The monomer–dimer gas on the edge-decorated cubic lattice with two types of bond

The infinite edge-decorated cubic lattice has sites A, B, C and D in each cell (r₁,r₂,r₃). With a bare letter meaning cell 0, the bonds of type 1 are the translates of A–C, A–C(0,0,−1), B–C and B–C(−1,0,0); those of type 2 are the translates of C–D and C–D(0,−1,0). Dimers cover bonds, no two sharing a site, with activity 2z on type 1 and z on type 2, where z = 1/4. Bound the pressure p = lim (ln Z)/N per site.

Bounds are rounded outwards (lower ones down, upper ones up), and the gaps between them come from the printed numbers.

By Heilmann–Lieb the matching polynomial's roots are real, with squares x ≤ 4×9 = 36, as a path continues along bonds of total weight at most 9. So p is the mean of g(x) = ½ ln(1 + (1/4)x), whose derivatives alternate in sign. By Godsil, ⟨xᵏ⟩ counts closed walks of length 2k on the tree of self-avoiding paths, each outward step weighted by its activity over z.

From A or B, the paths of 1, 2, … steps weigh 4, 32, 56, 456, 808, and the closed walks of 2, 4, … steps 4, 4² + 2×2×8 = 48, 4³ + 2×4×32 + 2×2×8² + 56 = 632, then 8816 and 127768.
From C, the paths of 1, 2, … steps weigh 10, 18, 146, 258, 2098, and the closed walks of 2, 4, … steps 10, 10² + 4×2×2 + 2×1 = 118, 10³ + 2×10×18 + 4×2×2² + 2×1² + 146 = 1540, then 21382 and 309100.
From D, the paths of 1, 2, … steps weigh 2, 18, 34, 274, 482, and the closed walks of 2, 4, … steps 2, 2² + 2×9 = 22, 2³ + 2×2×18 + 2×9² + 34 = 276, then 3750 and 53564.
With three rings of 8 bonds per cell, of total weight 288, the mean first departs from that on the tree of all non-reversing paths at k = 8: 537745955 − 16×288/4 = 537744803.

For k = 0, 1, …, the moments mₖ = ⟨xᵏ⟩ begin 1, 5, 59, 770, 10691, 154550, 2297774, 34874180. The means of (36 − x)xᵏ begin 31, 121, 1354, 17029, 230326, 3266026.

A Gauss, Radau or Lobatto rule replaces the spectrum by a few weighted nodes with the same moments up to order K, fixing none, one or both ends of x's range as nodes. The others are the roots of a polynomial that is orthogonal under the weight which vanishes at those ends. The rule integrates a Hermite interpolant of g, whose remainder has one sign, so rules with a node at 0 give lower bounds and the others upper bounds.
K = 1: Lobatto gives (31/36) g(0) + (5/36) g(36), so p ≥ 0.159.
   Gauss gives g(5), so p ≤ 0.406.
K = 2: Radau gives (34/59) g(0) + (25/59) g(59/5), so p ≥ 0.291.
   Radau gives (961/995) g(121/31) + (34/995) g(36) ≈ 0.3289 + 0.0393, so p ≤ 0.369.
K = 3: Lobatto gives 0.56075 g(0) + 0.43584 g(1354/121) + (41/12008) g(36) ≈ 0 + 0.2908 + 0.0039, so p ≥ 0.294.
   Gauss, from the roots of 34x² − 475x + 369, gives 0.66115 g(0.8256) + 0.33885 g(13.14) ≈ 0.062 + 0.247, so p ≤ 0.309.
K = 4: Radau, from the roots of 123x² − 2675x + 12623, gives 0.5153 g(0) + 0.27653 g(6.9221) + 0.20814 g(14.826) ≈ 0 + 0.13889 + 0.16120, so p ≥ 0.3000.
   Radau, from the roots of 9111x² − 121355x + 75731, gives 0.6399 g(0.6564) + 0.35921 g(12.663) + 0.0008656 g(36) ≈ 0.0486 + 0.2563 + 0.0010, so p ≤ 0.3059.
K = 5: Lobatto, from the roots of 75731x² − 1604060x + 7291521, gives 0.5123 g(0) + 0.26469 g(6.6059) + 0.22290 g(14.575) + 7.626×10⁻⁵ g(36) ≈ 0 + 0.12905 + 0.17113 + 0.00009, so p ≥ 0.30027.
   Gauss, from the roots of 1301x³ − 30707x² + 167226x − 26187, gives 0.54999 g(0.16134) + 0.276115 g(8.16833) + 0.1738934 g(15.27294) ≈ 0.010874 + 0.153595 + 0.136716, so p ≤ 0.30119.
K = 6: Radau, from the roots of 8729x³ − 277163x² + 2669054x − 7476083, gives 0.503218 g(0) + 0.169152 g(4.94425) + 0.208709 g(10.8663) + 0.118921 g(15.9414) ≈ 0 + 0.06806 + 0.13700 + 0.09552, so p ≥ 0.30058.
   Radau, from the roots of 8965711x³ − 206344957x² + 1082236786x − 136666837, gives 0.54274 g(0.12946) + 0.270334 g(7.81089) + 0.186902 g(15.0746) + 1.983×10⁻⁵ g(36) ≈ 0.008644 + 0.146349 + 0.145976 + 0.000023, so p ≤ 0.30100.

Gaps are relative to the last row's midpoint, p ≈ 0.301, and K = 9 is skipped.
K | p ≥ | p ≤ | gap/p
6 | 0.30058 | 0.30100 | 0.14%
7 | 0.300592 | 0.300656 | 0.021%
8 | 0.300612 | 0.300642 | 0.010%
10 | 0.3006145 | 0.3006167 | 0.00073%
11 | 0.30061455 | 0.30061488 | 0.00011%
These rules and 11 exact moments took 0.3 s. The Mayer series begins 5/8 − 59/64 + 385/192 − 10691/2048 ≈ −3.512, with growing terms. At K = 8, knowing only x ≤ 72 gives p ≤ 0.300649, and having no ceiling p ≤ 0.300656, which multiply the gap by 1.2 and 1.5.

The covered share of the sites is ρ = ⟨zx/(1 + zx)⟩. Its derivatives in x alternate too, and the rules without the top node are Padé approximants. These are the first few.
ρ ≤ 5z/(1 + 5z) ≤ 0.5556
ρ ≥ 25z/(5 + 59z) ≥ 0.3164
ρ ≤ (170z + 369z²)/(34 + 475z + 369z²) ≤ 0.3730
ρ ≥ (615z + 6118z²)/(123 + 2675z + 12623z²) ≥ 0.3391
ρ ≤ (6505z + 76776z² + 26187z³)/(1301 + 30707z + 167226z² + 26187z³) ≤ 0.3445
K = 11 gives 0.3413101 ≤ ρ ≤ 0.3413132. The Bethe approximation, which ignores rings, gives p ≈ 0.30061457, and that is not excluded by the bounds.